A two-dimensional exciton on an ionized acceptor in a trap: bounding the mean square distance between particles 1 and 2 from both sides by a moment bootstrap

Particles 1 and 2 move in the xy plane with masses 1 and 4 and charges −1 and 1, around a fixed particle 3 of charge −1. The distances of 1 and 2 from 3 are a and b, and from each other u. Throughout, ∇² stands for Σ∇ᵢ²/mᵢ and ∇f·∇g for Σ∇ᵢf·∇ᵢg/mᵢ, summed over the moving particles. Harmonic traps of frequencies 4 and 10 pull 1 and 2 towards 3. E is the ground-state energy. In units with ħ = 1, in which the Coulomb energy of unit charges at unit distance is 1,
  H = −∇²/2 + V, with V = 1/a − 1/b − 1/u + 8a² + 200b².
Take it as known from a trial state that E ≤ −0.932. The trial state's other means are not bounds, however. The task is to bound the mean square distance between particles 1 and 2 in the exact state, without a basis set.

The configurations are |a − b| ≤ u ≤ a + b. The cosines of the triangle's angles at 1, 2 and 3 are c₁ = (a² + u² − b²)/(2au), c₂ = (b² + u² − a²)/(2bu) and c = (a² + b² − u²)/(2ab). The lowest state is unique and has no nodes, so it is a function of a, b and u. With Δ = ∇²,
  |∇a|² = 1, |∇b|² = 1/4, |∇u|² = 5/4, ∇a·∇b = 0, ∇a·∇u = c₁, ∇b·∇u = c₂/4, Δa = 1/a, Δb = 1/(4b), Δu = 5/(4u).
The quantity to bound is the mean of O = u². In the trial state, which comes from a large variational calculation, this mean is about 0.260 (computed).

Let ψ be the lowest state, ⟨X⟩ the mean of X with weight |ψ|², and g = ∇ ln ψ. For any function f, ⟨f(H − E)⟩ = 0, which after integrating by parts reads
  ⟨f|g|²/2 + f(V − E) − Δf/4⟩ = 0.
For any vector field Y, integrating by parts gives
  ⟨Y·g + div Y/2⟩ = 0,
where div(h∇v) = ∇h·∇v + hΔv. Here Y and ∇f must stay bounded near the charges, have no jumps, and grow at most like a power, so that no boundary term is left. The bootstrap keeps a few of these identities, forgets that they come from a wave function, and allows any probability distribution of the configuration and of g that satisfies them. The bound is the most extreme mean of any allowed distribution. An identity that this distribution already satisfies can't improve it alone. One that it violates may not either, if other distributions tie with it. To prove a bound, add the identities with multipliers, so that f and Y become sums, and κ multiplies the virial theorem, ⟨|g|²/2 − V′/2⟩ = 0, where V′ is the derivative of V with respect to a dilation, which multiplies each term by its degree in length. Completing the square in g gives
  ⟨f(V − E) − κV′/2 − Δf/4 + div Y/2 − |Y|²/(2(f + κ))⟩ ≤ 0, provided that f ≥ 0 and f + κ ≥ 0.
As f ≥ 0, this stays true with E raised to −0.932. Call the function in these brackets U. Then if O + U ≥ C everywhere, ⟨O⟩ ≥ C, and if O − U ≤ C everywhere, ⟨O⟩ ≤ C. “Proved” means that this was verified rigorously for all configurations by Bernstein subdivision. Proved bounds are rounded outwards. Limits are for ε → 0⁺, and a vanishing probability can still add to a mean that is large there. The distributions are rounded, so they meet even the kept identities only to within about 3% of their terms.

Each round scans a list of 26 simple identities for single additions, taking each f with its matching Y. It also looks for groups, by adding all the identities up to some degree and, if they gain, dropping the least useful in turn. It sets aside additions that gain too little, are numerically doubtful, or would bring more than 8 new identities or 18 in all. Of the rest it keeps the one with the largest estimate of ln(old gap/new gap)/(n + 1), even if another has a better bound. Here n is the number of identities added, and the gap is to the trial state's mean of O. Any other additions shown are picked afterwards, and only if their bounds are worse and don't nearly tie. The tests on the distributions also come afterwards, and play no part in the choice.

First the lower bound. Start with (1), (2), (3) and (4):
  (1) f = 1: ⟨|g|²⟩/2 + ⟨1/a⟩ − ⟨1/b⟩ − ⟨1/u⟩ + 8⟨a²⟩ + 200⟨b²⟩ − E = 0.
  (2) Y = ∇a: ⟨∇a·g⟩ + ⟨1/a⟩/2 = 0.
  (3) Y = ∇b: ⟨∇b·g⟩ + ⟨1/b⟩/8 = 0.
  (4) Y = ∇u: ⟨∇u·g⟩ + 5⟨1/u⟩/8 = 0.
With f = 0.003 and Y = 0.005∇a + 0.03∇b + 0.007∇u, ⟨O⟩ ≥ 0.01 is proved.

Round 1. Some of the candidate identities:
  (5) Y = a∇a: ⟨a∇a·g⟩ + 1 = 0.
  (6) Y = a∇b: ⟨a∇b·g⟩ + ⟨a/b⟩/8 = 0.
  (7) The virial theorem, from ⟨[H, G]⟩ = 0 for the generator G of dilations: ⟨|g|²⟩/2 + ⟨1/a⟩/2 − ⟨1/b⟩/2 − ⟨1/u⟩/2 − 8⟨a²⟩ − 200⟨b²⟩ = 0.
Adding identities to those kept so far would give (computed):
  (5): ⟨O⟩ ≥ 0.061
  (6): no gain (meaning under about 1% of what is left to gain)
  (7): ⟨O⟩ ≥ 0.027
Keep (5). With f = 0.008 and Y = (0.1a − 0.009)∇a + 0.07∇b + 0.013∇u, ⟨O⟩ ≥ 0.054 is proved.

Round 2. Some of the candidate identities:
  (8) f = b: ⟨b|g|²⟩/2 − ⟨1/b⟩/16 − 1 + ⟨b/a⟩ − ⟨b/u⟩ + 8⟨a²b⟩ + 200⟨b³⟩ − E⟨b⟩ = 0.
  (9) Y = b∇b: ⟨b∇b·g⟩ + 1/4 = 0.
  (10) Y = b∇u: ⟨b∇u·g⟩ + 5⟨b/u⟩/8 + ⟨c₂⟩/8 = 0.
  (11) Y = u∇a: ⟨u∇a·g⟩ + ⟨u/a⟩/2 + ⟨c₁⟩/2 = 0.
  (12) Y = b∇a: ⟨b∇a·g⟩ + ⟨b/a⟩/2 = 0.
Adding identities to those kept so far would give (computed):
  (7): ⟨O⟩ ≥ 0.075
  (11): no gain
  (7), (8), (9) and (10): ⟨O⟩ ≥ 0.121
  (12): no gain
Keep (7), (8), (9) and (10). Leaving one of them out would give, for example (computed):
  (8), (9) and (10) alone: ⟨O⟩ ≥ 0.086
  (7), (8) and (9) alone: ⟨O⟩ ≥ 0.087
With f = 0.013375 + 0.07b, Y = (0.23a − 0.037)∇a + (0.194 + 0.7b)∇b + (0.032 + 0.14b)∇u and κ = 0.013, ⟨O⟩ ≥ 0.119 is proved.
One more round was tried, but did not end in a better proved bound.

Now the upper bound. Start with (1), (2), (3) and (4).
With f = 0.1304 and Y = −0.2∇a + 1.06∇b + 0.21∇u, ⟨O⟩ ≤ 1.38 is proved.

Round 1. Some of the candidate identities:
  (13) f = u: ⟨u|g|²⟩/2 − 5⟨1/u⟩/16 − 1 + ⟨u/a⟩ − ⟨u/b⟩ + 8⟨a²u⟩ + 200⟨b²u⟩ − E⟨u⟩ = 0.
  (14) Y = u∇u: ⟨u∇u·g⟩ + 5/4 = 0.
  (15) Y = u∇b: ⟨u∇b·g⟩ + ⟨u/b⟩/8 + ⟨c₂⟩/8 = 0.
Adding identities to those kept so far would give (computed):
  (6), (7), (9), (13) and (14): ⟨O⟩ ≤ 0.64
  (6): no gain
  (11), (13), (14) and (15): ⟨O⟩ ≤ 0.79
  (11): ⟨O⟩ ≤ 1.31
Keep (6), (7), (9), (13) and (14). Leaving one of them out would give, for example (computed):
  (7), (9), (13) and (14) alone: ⟨O⟩ ≤ 0.85
  (6), (9), (13) and (14) alone: ⟨O⟩ ≤ 0.75
With f = 0.061 + 0.037u, Y = 0.04∇a + (0.37 + 0.3a + b)∇b + (0.1 − 0.14u)∇u and κ = −0.03, ⟨O⟩ ≤ 0.66 is proved.

Round 2. Some of the candidate identities:
  (16) f = u²: ⟨u²|g|²⟩/2 − 5/4 + ⟨u²/a⟩ − ⟨u²/b⟩ − ⟨u⟩ + 8⟨a²u²⟩ + 200⟨b²u²⟩ − E⟨u²⟩ = 0.
  (17) Y = u²∇a: ⟨u²∇a·g⟩ + ⟨u²/a⟩/2 + ⟨uc₁⟩ = 0.
  (18) Y = u²∇b: ⟨u²∇b·g⟩ + ⟨u²/b⟩/8 + ⟨uc₂⟩/4 = 0.
  (19) Y = u²∇u: ⟨u²∇u·g⟩ + 15⟨u⟩/8 = 0.
  (20) Y = bu∇u: ⟨bu∇u·g⟩ + 5⟨b⟩/4 + ⟨uc₂⟩/8 = 0.
Adding identities to those kept so far would give (computed):
  (16), (17), (18) and (19): ⟨O⟩ ≤ 0.47
  (20): no gain
  (15): ⟨O⟩ ≤ 0.63
Keep (16), (17), (18) and (19). Leaving one of them out would give, for example (computed):
  (16), (17) and (18) alone: ⟨O⟩ ≤ 0.54
  (16), (17) and (19) alone: ⟨O⟩ ≤ 0.55
With f = 0.0721 − 0.011u + 0.062u², Y = (0.002 + 0.2u²)∇a + (0.5 − 0.09a + 1.3b + 0.5u²)∇b + (0.11 − 0.3u + 0.2u²)∇u and κ = −0.02, ⟨O⟩ ≤ 0.48 is proved.

Round 3. Some of the candidate identities:
  (21) Y = bu∇b: ⟨bu∇b·g⟩ + ⟨u⟩/4 + ⟨bc₂⟩/8 = 0.
  (22) Y = au∇u: ⟨au∇u·g⟩ + 5⟨a⟩/4 + ⟨uc₁⟩/2 = 0.
Adding identities to those kept so far would give (computed):
  (15): ⟨O⟩ ≤ 0.465
  (21): ⟨O⟩ ≤ 0.416
  (10): ⟨O⟩ ≤ 0.461
  (22): no gain
Keep (21). With f = 0.07 + 0.0005u + 0.1u², Y = (0.4u² − 0.023)∇a + (0.5 + 0.004a + 0.6b + 2bu + 0.8u²)∇b + (0.11 − 0.24u + 0.16u²)∇u and κ = −0.015, ⟨O⟩ ≤ 0.421 is proved.
The allowed distribution with the largest ⟨O⟩ is about this one (computed), which no wave function has:
  probability 0.403 at a = 0.729, b = 0.082, u = 0.647 (in line on the same side of 3), with g = −1.5∇a − 10.2∇b − 0.22∇u
  probability 0.27 at a = 0.81, b = 0.12, u = 0.93 (in line on opposite sides of 3), with g = −2.3∇a − 10.5∇b − 0.18∇u
  probability 0.16 at a = 0.187, b = 0.032, u = 0.219 (in line on opposite sides of 3), with g = 0.064∇a − 9.55∇b − 1.1∇u
  probability 0.088 at a = 0.252, b = 0.089, u = 0.277 (97° apart as seen from 3), with g = −0.12∇a − 10.6∇b − 0.89∇u
  probability 0.079 at a = 0.116, b = 0.163, u = 0.047 (in line on the same side of 3), with g = 0.4∇a − 11.1∇b − 1.8∇u
  probability 6.1ε at a = 0.84 + ε, b = ε, u = 0.84 (particle 2 at 3, in line on the same side of 3), with g = −2.1∇a − 8.48∇b − 0.17∇u
  probability 1.7ε at a = 0.15 + ε, b = ε, u = 0.15 (particle 2 at 3, in line on the same side of 3), with g = 0.24∇a − 9.05∇b − 1.4∇u

Round 4. Some of the candidate identities, tested on this distribution with E = −0.932:
  (23) Y = a∇u: ⟨a∇u·g⟩ + 5⟨a/u⟩/8 + ⟨c₁⟩/2 = 0.
    Here the left side is −1.11 + 0.69 + 0.42 ≈ 0.00.
  (11) as above.
    Here the left side is −1.12 + 0.49 + 0.42 ≈ −0.21.
  (8) as above.
    Here the left side is 1.52 − 1.34 − 1.00 + 0.25 − 0.41 + 0.32 + 0.22 + 0.09 ≈ −0.35.
  (12) as above.
    Here the left side is −0.122 + 0.127 ≈ 0.005.
  (10) as above.
    Here the left side is −0.249 + 0.257 + 0.018 ≈ 0.026.
Adding identities to those kept so far would give (computed):
  (23): no gain
  (11): ⟨O⟩ ≤ 0.383
  (8), (10) and (12): ⟨O⟩ ≤ 0.413
Keep (11). With f = 0.0192 + 0.025u + 0.12u², Y = (0.043 − 0.5u + 0.84u²)∇a + (0.15 + 0.15a − 0.1b + 2.6bu + u²)∇b + (0.04 + 0.026u − 0.02u²)∇u and κ = −0.005, ⟨O⟩ ≤ 0.389 is proved.

Together, 0.119 ≤ ⟨O⟩ ≤ 0.389.